A waveguide of width 3 with two bulges

x | 0 | 1 | 3 | 6 | 9 | 15 | 16 | 18 | 22
ceiling | 3 | 4 | 4 | 4 | 7 | 5 | 5 | 8 | 7
floor | 0 | 1 | 0 | 1 | 2 | 3 | 4 | 5 | 4

Two hard walls run straight between these heights, and level beyond them. Bound the eigenvalues λₙ of −∇² below the continuum.

Bounds are rounded outwards (lower ones down, upper ones up), and all levels with the potential V are rounded down. Gaps and percentages come from the printed numbers.

The continuum's edge is π²/9 = 1.096623. A cross-section of width w costs at least V = π²/w², so the lowest level of −f″ + Vf is a lower bound. Trial states f(x) times the local transverse ground state instead see W = V + (π²(a² + ab + b²)/3 + (a − b)²/4)/w², where a and b are the floor's and ceiling's slopes. So every level of −f″ + Wf is an upper bound (Born–Huang).

x | w | a, b | Ww²
0 to 1 | 3 | 1, 1 | 2π² = 19.74
1 to 3 | 3 to 4 | −1/2, 0 | 13π²/12 + 1/16 = 10.75
3 to 6 | 4 to 3 | 1/3, 0 | 28π²/27 + 1/36 = 10.26
6 to 9 | 3 to 5 | 1/3, 1 | 40π²/27 + 1/9 = 14.73
9 to 15 | 5 to 2 | 1/6, −1/3 | 37π²/36 + 1/16 = 10.21
15 to 16 | 2 to 1 | 1, 0 | 4π²/3 + 1/4 = 13.41
16 to 18 | 1 to 3 | 1/2, 3/2 | 25π²/12 + 1/4 = 20.81
18 to 22 | 3 | −1/4, −1/4 | 17π²/16 = 10.49

At the energy edge − κ², the solution that decays on the left starts with f′/f = κ. By Sturm, a level lies lower exactly if f has a node or ends with f′/f < −κ. In unit steps, integrate with each step's least V at κ = 0.71, and with its largest W at κ = 0.47. The integration carries unrounded values.

to x | w there | least V | f′/f | largest W | f′/f
1 | 3 | 1.097 | 0.710 | 2.193 | 1.055
2 | 7/2 | 0.806 | 0.547 | 1.195 | 0.687
3 | 4 | 0.617 | 0.370 | 0.878 | 0.409
4 | 11/3 | 0.617 | 0.288 | 0.763 | 0.205
5 | 10/3 | 0.734 | 0.332 | 0.924 | 0.210
6 | 3 | 0.888 | 0.462 | 1.140 | 0.380
7 | 11/3 | 0.734 | 0.414 | 1.637 | 0.760
8 | 13/3 | 0.526 | 0.243 | 1.096 | 0.565
9 | 5 | 0.395 | 0.025 | 0.785 | 0.298
10 | 9/2 | 0.395 | −0.182 | 0.504 | −0.096
11 | 4 | 0.487 | −0.359 | 0.638 | −0.395
12 | 7/2 | 0.617 | −0.521 | 0.833 | −0.733
13 | 3 | 0.806 | −0.627 | 1.134 | −1.523
14 | 5/2 | 1.097 | −0.421 | 1.633 | node
15 | 2 | 1.579 | 0.490 | 2.552 | –
16 | 1 | 2.467 | 1.288 | 13.409 | –
17 | 2 | 2.467 | 1.364 | 20.812 | –
18 | 3 | 1.097 | 0.827 | 5.203 | –
19 | 3 | 1.097 | 0.737 | 1.165 | –
20 | 3 | 1.097 | 0.716 | 1.165 | –
21 | 3 | 1.097 | 0.712 | 1.165 | –
22 | 3 | 1.097 | 0.710 | 1.165 | –

The first ends above −0.71 with no node, so no level is below 0.5925. The second has a node, so λ₁ ≤ 0.8758. These and finer steps give these levels, where with V only the first is a bound:

step | levels with V | with W
1 | 0.5947, 0.8316, 1.0343 | 0.8686
1/4 | 0.6431, 0.8871, 1.096607 | 0.7884, 1.0205
1/32 | 0.6592, 0.9049 | 0.7687, 0.9995

Cutting off a lead 1.5 widths down with a Robin wall of coefficient κ leaves a tail that costs at least its threshold minus κ². So λₙ is at least the smaller of that and the cut region's n-th level, which finite elements bound by Lehmann–Goerisch. The same functions, with tails that decay at the rate κ, give upper bounds. Binding is the edge minus the upper bound.

n | κ | lower | upper | binding/edge | gap/binding
1 | 0.595 | 0.742501 | 0.742503 | 32.3% | 0.00056%
2 | 0.3689 | 0.960464 | 0.960474 | 12.4% | 0.0073%

Neumann cuts at x = 0 and 22 leave level 3 at or above 1.236, so exactly two levels lie below the edge. Of the binding energies of the first two, in steps of 1/32, V gives 124% and 141%, and W gives 93% and 71%.